A particle in a decomino with two partitions

· A B · ·
C D E F G
H I J · ·

A to J are unit squares. Walls of zero thickness stand between A and B and between D and I. Bound the lowest eigenvalue λ of the continuum −∇² in the lettered region, with ψ = 0 on its walls. Then bound the probabilities of some well-occupied squares.

Bounds, including those on probabilities, are rounded outwards (lower ones down, upper ones up). Gaps and the probabilities' ranges come from the printed bounds.

Enlarging the region lowers λ, so the enclosing 5×3 box gives λ ≥ π²(1/25 + 1/9) ≥ 1.491. Rounding it into a disc of the same area 10 also lowers it (Faber–Krahn), so λ ≥ 2.4048²π/10 ≥ 1.816. Along a wall-to-wall chord of length ℓ, the kinetic energy is at least π²/ℓ² per unit probability. Summed over the axis-parallel chords through a point, 1/ℓ² is 1/25 + 1/9 = 34/225 in E; 1/9 + 1/9 = 2/9 in J; 1/25 + 1/4 = 29/100 in C and D; 1/9 + 1/4 = 13/36 in H; 1/25 + 1 = 26/25 in F and G; 1/9 + 1 = 10/9 in B and I; and no less in A. So λ ≥ 34π²/225 ≥ 1.491.

The inscribed 5×1 rectangle CDEFG gives λ ≤ 26π²/25 ≤ 10.27. A better trial state mixes the normalized ground states of four rectangles, each extended by zero: u₁ on CDEFG (5×1, level 10.27), u₂ on BEJ (1×3, level 10.97), u₃ on HIJ (3×1, level 10.97) and u₄ on AD (1×2, level 12.34). Where they overlap, (∫uᵢuⱼ, ∫∇uᵢ·∇uⱼ) is (0.404, 0.603) for u₁u₂; (0.273, 0.785) for u₁u₄; (0.128, 0.282) for u₂u₃. These are rounded to the safe side, and ψ = 10u₁ + 8u₂ + 2u₃ + 3u₄ has ∫ψ² ≥ 262.116 and ∫|∇ψ|² ≤ 2036.624, so λ ≤ 7.770.

Hersch's method gives each shared edge its own number p, and adds p∫ψ² over that edge to the energy on one side and −p∫ψ² on the other, which changes nothing in total. Each square then separates into intervals with these Robin coefficients at their ends (∞ at walls), and λ is at least the lowest square's level. The table gives each interval's two coefficients and its ground state, with rounded constants and coordinates measured within the square, and adds up the exact levels, each rounded down.

square | x ends: ground state | y ends: ground state | level ≥
A | (∞, ∞): sin(πx) | (−2.3, ∞): sinh(2.25(1−y)) | 9.86 − 5.06 = 4.80
B | (∞, ∞): sin(πx) | (−2.3, ∞): sinh(2.25(1−y)) | 9.86 − 5.06 = 4.80
C | (∞, −0.7): sin(0.921x) | (0.9, ∞): sin(1.99(1−y)) | 0.84 + 3.97 = 4.81
D | (0.7, −0.8): cosh(0.826x + 1.2) | (∞, 2.3): sin(2.35y) | −0.69 + 5.50 = 4.81
E | (0.8, 2.2): cos(1.48x − 0.50) | (1.2, 2.3): cos(1.60y − 0.64) | 2.17 + 2.57 = 4.74
F | (−2.2, 2.3): sinh(2.20(1−x) + 1.9) | (∞, ∞): sin(πy) | −4.84 + 9.86 = 5.02
G | (−2.3, ∞): sinh(2.25(1−x)) | (∞, ∞): sin(πy) | −5.06 + 9.86 = 4.80
H | (∞, 1.3): sin(2.12x) | (∞, −0.9): sin(0.542y) | 4.49 + 0.29 = 4.78
I | (−1.3, −2.1): cosh(2.27x − 0.65) | (∞, ∞): sin(πy) | −5.16 + 9.86 = 4.70
J | (2.1, ∞): sin(2.31(1−x)) | (∞, −1.2): sinh(0.790y) | 5.33 − 0.63 = 4.70

Hence λ ≥ 4.70, set by I and J. Subdividing tightens this. Each row below uses the optimal p on its grid for the lower bound, and Rayleigh–Ritz with piecewise biquadratic functions for the upper one. Graded parts grow as 1:3:5:… from both ends.

parts per side | numbers p | functions | lower | upper | gap/upper | time
1 | 10 | 20 | 4.78 | 6.24 | 23% | 5 ms
2 equal | 60 | 120 | 4.98 | 6.09 | 18% | 10 ms
4 equal | 280 | 560 | 5.33 | 5.95 | 10% | 20 ms
8 equal | 1200 | 2400 | 5.56 | 5.89 | 5.6% | 90 ms
8 graded | 1200 | 2400 | 5.70 | 5.84 | 2.4% | 90 ms
16 graded | 4960 | 9920 | 5.783 | 5.826 | 0.74% | 0.7 s

The certificate's 4.70 closes 72% of the gap between Faber–Krahn's 1.816 and the upper bound 5.826.

Add a potential ±v where the ground state has probability P. As a trial state it gives λ(±v) ≤ λ ± vP, so with λ ≤ 5.826, Hersch's lower bounds on λ(+v) and λ(−v) confine P.

place | v | λ(+v) ≥ | λ(−v) ≥ | proved range of P | best trial state
E | 1 | 6.247 | 5.196 | 42.1% to 63.0% | 53.2%
D | 2 | 6.065 | 5.206 | 11.9% to 31.0% | 20.1%
J | 2 | 5.924 | 5.485 | 4.9% to 17.1% | 10.3%
B | 5 | 5.928 | 5.358 | 2.0% to 9.4% | 4.7%